The spectral gap from a supersymmetric partner

(a) On the line let W = 3 tanh³x + 2 tanh x and H₋ = −d²/dx² + W² − W′. Bound the gap Δ above its ground state.
(b) As in (a), with W = 3 tanh³x + 3 tanh x.
(c) As in (a), with W = 3 tanh³x + 6 tanh x.

Bounds are rounded outwards (lower ones down, upper ones up). Percentages come from the rounded numbers as printed.

(a) With Q = d/dx + W, H₋ = Q†Q annihilates the normalizable exp(−∫W). QQ† has the same spectrum without that zero, so Δ is the lowest level of H = QQ† = −d²/dx² + V, with V = W² + W′. Put t = tanh x ∈ (−1, 1), so that t′ = 1 − t² and V = 9t⁶ + 3t⁴ + 11t² + 2, which tends to 25 on the left and 25 on the right.

The Bakry–Émery bound Δ ≥ inf 2W′ says nothing, as 2W′ = −18t⁴ + 14t² + 4 gets down to 0.

For real w(x), integrating ‖ψ′ + wψ‖² by parts gives H = A†A + U, with A = d/dx + w and U = V + w′ − w². As A†A ≥ 0, Δ ≥ inf U, and a number lies under U if the difference can be written with no negative term.

With w = at, U = 9t⁶ + 3t⁴ + (−a² − a + 11)t² + a + 2, and inf U is largest near a = 3.05. For w = 3t,
  w′ = 3 − 3t² and w² = 9t²
  U = 9t⁶ + 3t⁴ − t² + 5
  U − 400/81 = 9t⁶ + 3t⁴ − t² + 5/81 = (t² − 1/9)²(9t² + 5) ≥ 0
so Δ ≥ 400/81 > 4.938.

With w = bt³ + at, U = (9 − b²)t⁶ + (−2ab − 3b + 3)t⁴ + (−a² − a + 3b + 11)t² + a + 2, and inf U is largest near a = 3.12 and b = 0.872. For w = 17t³/20 + 78t/25,
  w′ = −51t⁴/20 − 57t²/100 + 78/25 and w² = 289t⁶/400 + 663t⁴/125 + 6084t²/625
  U = 3311t⁶/400 − 2427t⁴/500 + 1739t²/2500 + 128/25
  U − 10227/2000 = (t² − 3/10)²(3311t²/400 + 43/640) + (29/640)(t² − 1/10)² ≥ 0
so Δ ≥ 10227/2000 > 5.113.

No orthogonality is needed for an upper bound on the partner. Take ψ = φ = (sech x)^(7/2), so that ψ′/φ = −7t/2. Averaging over the normalized φ², (n + 7)⟨tⁿ⁺¹⟩ = n⟨tⁿ⁻¹⟩, so ⟨t²⟩ = 1/8, ⟨t⁴⟩ = 3/80 and ⟨t⁶⟩ = 1/64. Then
  kinetic = ⟨49t²/4⟩ = 49/32
  potential = ⟨9t⁶ + 3t⁴ + 11t² + 2⟩ = 9/64 + 9/80 + 11/8 + 2 = 1161/320
and Δ ≤ 49/32 + 1161/320 = 1651/320 < 5.160.

So 5.113 ≤ Δ ≤ 5.160, a gap of 0.91% of Δ itself. Numerically (uncertified) Δ ≈ 5.1531. On the same scale the lower bounds 4.938 and 5.113 miss it by 4.2% and 0.78%, and the upper by 0.13%.

(b) Put t = tanh x ∈ (−1, 1), so that t′ = 1 − t² and V = 9t⁶ + 9t⁴ + 15t² + 3, which tends to 36 on the left and 36 on the right.

The Bakry–Émery bound Δ ≥ inf 2W′ says nothing, as 2W′ = −18t⁴ + 12t² + 6 gets down to 0.

With w = at, U = 9t⁶ + 9t⁴ + (−a² − a + 15)t² + a + 3, and inf U is largest near a = 3.71. For w = 11t/3,
  w′ = 11/3 − 11t²/3 and w² = 121t²/9
  U = 9t⁶ + 9t⁴ − 19t²/9 + 20/3
  U − 327/50 = 9t⁶ + 9t⁴ − 19t²/9 + 19/150 = (475/54)(t² − 3/25)² + 9t⁶ + 11t⁴/54 ≥ 0
so Δ ≥ 327/50 = 6.54.

With w = bt³ + at, U = (9 − b²)t⁶ + (−2ab − 3b + 9)t⁴ + (−a² − a + 3b + 15)t² + a + 3, and inf U is largest near a = 3.79 and b = 1.23. For w = 123t³/100 + 379t/100,
  w′ = −369t⁴/100 − t²/10 + 379/100 and w² = 15129t⁶/10000 + 46617t⁴/5000 + 143641t²/10000
  U = 74871t⁶/10000 − 20067t⁴/5000 + 5359t²/10000 + 679/100
  U − 1697/250 = (74871/10000)t²(t² − 6689/24957)² + (1/500 − 403t²/207975) ≥ 0
so Δ ≥ 1697/250 = 6.788.

Take ψ = φ = sech⁴x, so that ψ′/φ = −4t. Averaging over the normalized φ², (n + 8)⟨tⁿ⁺¹⟩ = n⟨tⁿ⁻¹⟩, so ⟨t²⟩ = 1/9, ⟨t⁴⟩ = 1/33 and ⟨t⁶⟩ = 5/429. Then
  kinetic = ⟨16t²⟩ = 16/9
  potential = ⟨9t⁶ + 9t⁴ + 15t² + 3⟩ = 15/143 + 3/11 + 5/3 + 3 = 2164/429
and Δ ≤ 16/9 + 2164/429 = 8780/1287 < 6.823.

So 6.788 ≤ Δ ≤ 6.823, a gap of 0.51% of Δ itself. Numerically (uncertified) Δ ≈ 6.8116. On the same scale the lower bounds 6.540 and 6.788 miss it by 4.0% and 0.35%, and the upper by 0.17%.

(c) Put t = tanh x ∈ (−1, 1), so that t′ = 1 − t² and V = 9t⁶ + 27t⁴ + 39t² + 6, which tends to 81 on the left and 81 on the right.

With w = at, U = 9t⁶ + 27t⁴ + (−a² − a + 39)t² + a + 6, and inf U is largest near a = 6.10. For w = 6t,
  w′ = 6 − 6t² and w² = 36t²
  U = 9t⁶ + 27t⁴ − 3t² + 12
  U − 143/12 = 9t⁶ + 27t⁴ − 3t² + 1/12 = 27(t² − 1/18)² + 9t⁶ ≥ 0
so Δ ≥ 143/12 > 11.9166.

With w = bt³ + at, U = (9 − b²)t⁶ + (−2ab − 3b + 27)t⁴ + (−a² − a + 3b + 39)t² + a + 6, and inf U is largest near a = 6.19 and b = 1.89. For w = 15t³/8 + 99t/16,
  w′ = −45t⁴/8 − 9t²/16 + 99/16 and w² = 225t⁶/64 + 1485t⁴/64 + 9801t²/256
  U = 351t⁶/64 − 117t⁴/64 + 39t²/256 + 195/16
  U − 195/16 = 351t⁶/64 − 117t⁴/64 + 39t²/256 = (351/64)t²(t² − 1/6)² ≥ 0
so Δ ≥ 195/16 = 12.1875.

Take ψ = φ = (sech x)^(13/2), so that ψ′/φ = −13t/2. Averaging over the normalized φ², (n + 13)⟨tⁿ⁺¹⟩ = n⟨tⁿ⁻¹⟩, so ⟨t²⟩ = 1/14, ⟨t⁴⟩ = 3/224 and ⟨t⁶⟩ = 5/1344. Then
  kinetic = ⟨169t²/4⟩ = 169/56
  potential = ⟨9t⁶ + 27t⁴ + 39t² + 6⟩ = 15/448 + 81/224 + 39/14 + 6 = 4113/448
and Δ ≤ 169/56 + 4113/448 = 5465/448 < 12.1987.

So 12.1875 ≤ Δ ≤ 12.1987, a gap of 0.092% of Δ itself. Numerically (uncertified) Δ ≈ 12.19366. On the same scale the lower bounds 11.9166 and 12.1875 miss it by 2.3% and 0.051%, and the upper by 0.041%.